Building a superpotential for a Gaussian shell in two dimensions, one function at a time

In the continuum in two dimensions, H = −∇² + V(r) (ħ = 1, mass ½), with V(r) = −10e^(−(r − 2)²). Bound the lowest level E with m = 0 and with |m| = 2 by factorizing H. Errors are relative to the binding energy.

Bounds are rounded outwards (lower ones down, upper ones up). Errors come from the printed numbers, unless stated otherwise.

For m = 0 and any φ(r), let A = d/dr − 1/(2r) + φ. On reduced radial functions H = A†A + L, where L = V + φ′ + φ/r − φ², so E ≥ inf L (Barta), as A†A ≥ 0. If the solution of Au = 0 has a finite norm and energy, it gives the upper bound ⟨L⟩. Maximizing inf L is a convex problem. Of 27 candidate terms, each step adds the one that does best and can be rounded and proved in interval arithmetic, with near ties going to the shorter formula. A few of the others, picked by rank, are compared with it, using unrounded and uncertified optima. The tables give each step's bounds, L at a few radii, and the time to round and prove the lower bound. Errors are measured from the middle of the node count's interval.

1. Alone, r e^(−r²) leaves an error of 32%. Using r/√(25 + r²) instead would make it 1.1 times as large, and using r/(25 + r²) instead would make it 1.1 times as large. With φ = −4r e^(−r²), L = −10e^(−(r − 2)²) − 8e^(−r²) + 8r²e^(−r²) − 16r²e^(−2r²) ≥ −9.61, tightest at r ≈ 2.0.
2. Adding r/√(25 + r²) removes 15% of the error. That gain would be 90% as large with r/(25 + r²), 54% with 1/(5 + r) and under 1% with 1/r. With φ = −4.7r e^(−r²) + 2r/√(25 + r²), L = 4/√(25 + r²) − 4r²/(25 + r²) − 2r²/(25 + r²)^(3/2) − 10e^(−(r − 2)²) − 9.4e^(−r²) + 9.4r²e^(−r²) + 18.8r²e^(−r²)/√(25 + r²) − 22.09r²e^(−2r²) ≥ −9.26, tightest at r ≈ 2.1. Here u = √r exp(−2√(25 + r²) − 2.35e^(−r²)).
3. Adding r e^(−0.25r²) removes 31% of the error. That gain would be 65% as large with r e^(−r), under 1% with 1/√r and under 1% with a constant. With φ = −3.3r e^(−r²) + 2.9r/√(25 + r²) − 1.2r e^(−0.25r²), φ′ = 3.3(2r² − 1)e^(−r²) + 72.5/(25 + r²)^(3/2) + 0.6(r² − 2)e^(−0.25r²) and L ≥ −8.65, tightest at r ≈ 2.0.
4. Adding r e^(−0.5r) removes 89% of the error. That gain would be 97% as large with r/√(4 + r²). With φ = −2.5r e^(−r²) − 2.7r/√(25 + r²) − 7.12r e^(−0.25r²) + 8.93r e^(−0.5r), φ′ = (5r² − 2.5)e^(−r²) − 67.5/(25 + r²)^(3/2) + 3.56(r² − 2)e^(−0.25r²) + 4.465(2 − r)e^(−0.5r) and L ≥ −7.44, tightest at r ≈ 0.91, 1.9 and 3.6.
5. Adding r/(1 + r²) removes 91% of the error. That gain would be 88% as large with r/√(1 + r²). With φ = 2.5r e^(−r²) − 2.1r/√(25 + r²) − 5.14r e^(−0.25r²) + 12.775r e^(−0.5r) − 11.651r/(1 + r²), φ′ = (2.5 − 5r²)e^(−r²) − 52.5/(25 + r²)^(3/2) + 2.57(r² − 2)e^(−0.25r²) + 6.3875(2 − r)e^(−0.5r) + 11.651(1 + r)(r − 1)/(1 + r²)² and L ≥ −7.307, tightest at r ≈ 0.49, 1.6, 2.1 and 3.2.

A validated node count gives −7.2934 < E < −7.2933.
step | lower | error | upper | error | L(0.7) | L(1.5) | L(2) | L(2.5) | L(3) | time
1 | −9.61 | 32% | u ∉ L² | – | −7.29 | −7.13 | −9.58 | −7.71 | −3.67 | 30 ms
2 | −9.26 | 27% | −6.75 | 7.4% | −7.02 | −5.84 | −9.12 | −7.81 | −4.13 | 70 ms
3 | −8.65 | 19% | −6.77 | 7.2% | −7.72 | −6.96 | −8.64 | −6.93 | −3.73 | 0.1 s
4 | −7.44 | 2.0% | u ∉ L² | – | −7.24 | −7.26 | −7.43 | −7.10 | −7.06 | 0.2 s
5 | −7.307 | 0.19% | u ∉ L² | – | −7.208 | −7.303 | −7.306 | −7.287 | −7.291 | 0.3 s

Refitting without one term multiplies the final unrounded error by 4.7 (r e^(−r²)), 4.4 (r/√(25 + r²)), 15 (r e^(−0.25r²)), 41 (r e^(−0.5r)) and 11 (r/(1 + r²)). At step 5 the dual optimum (uncertified), the lowest-energy distribution that these terms can't rule out, puts probabilities 0.0349, 0.3514, 0.5202, 0.0910 and 0.0025 at r ≈ 0.489, 1.61, 2.15, 3.20 and 15.4. Its ⟨r⟩ ≈ 2.03 and ⟨V⟩ ≈ −8.36 compare with the true 1.99 and −8.41.

For |m| = 2, L = V + φ′ + 5φ/r − φ².

1. Alone, r/(25 + r²) leaves an error of 31%. Using r/√(25 + r²) instead would make it about the same, and using r e^(−0.04r²) instead would make it about the same. With φ = 19r/(25 + r²), L = 114/(25 + r²) − 399r²/(25 + r²)² − 10e^(−(r − 2)²) ≥ −8.06, tightest at r ≈ 2.1. Here u = r^(5/2) (25 + r²)^(−19/2).
2. Adding r e^(−0.25r²) removes 48% of the error. That gain would be 69% as large with r/(4 + r²). With φ = 31.5r/(25 + r²) − 1.6r e^(−0.25r²), L = 189/(25 + r²) − 1055.25r²/(25 + r²)² − 9.6e^(−0.25r²) + 0.8r²e^(−0.25r²) + 100.8r²e^(−0.25r²)/(25 + r²) − 2.56r²e^(−0.5r²) − 10e^(−(r − 2)²) ≥ −7.14, tightest at r ≈ 2.0 and 6.0. Here u = r^(5/2) (25 + r²)^(−15.75) exp(−3.2e^(−0.25r²)).
3. Adding r e^(−0.5r) removes 71% of the error. That gain would be 92% as large with r e^(−0.04r²). With φ = −38r/(25 + r²) − 8.1r e^(−0.25r²) + 13.16r e^(−0.5r), φ′ = 38(5 + r)(r − 5)/(25 + r²)² + 4.05(r² − 2)e^(−0.25r²) + 6.58(2 − r)e^(−0.5r) and L ≥ −6.44, tightest at r ≈ 1.9 and 3.4.

A validated node count gives −6.155 < E < −6.154.
step | lower | error | upper | error | L(1) | L(1.7) | L(2.1) | L(2.5) | L(3) | time
1 | −8.06 | 31% | −5.41 | 12% | 0.12 | −6.53 | −8.06 | −6.69 | −3.43 | 30 ms
2 | −7.14 | 16% | −6.02 | 2.2% | −3.36 | −6.49 | −7.10 | −5.94 | −4.03 | 80 ms
3 | −6.44 | 4.6% | u ∉ L² | – | −3.18 | −6.29 | −6.39 | −6.16 | −6.24 | 0.1 s

At step 3 the dual optimum (uncertified), the lowest-energy distribution that these terms can't rule out, puts probabilities 0.847, 0.149 and 0.004 at r ≈ 1.93, 3.38 and 11.5. Its ⟨r⟩ ≈ 2.18 and ⟨V⟩ ≈ −8.65 compare with the true 2.10 and −8.46.

These factorizations alone put the excitation energy between 0.33 and 1.29.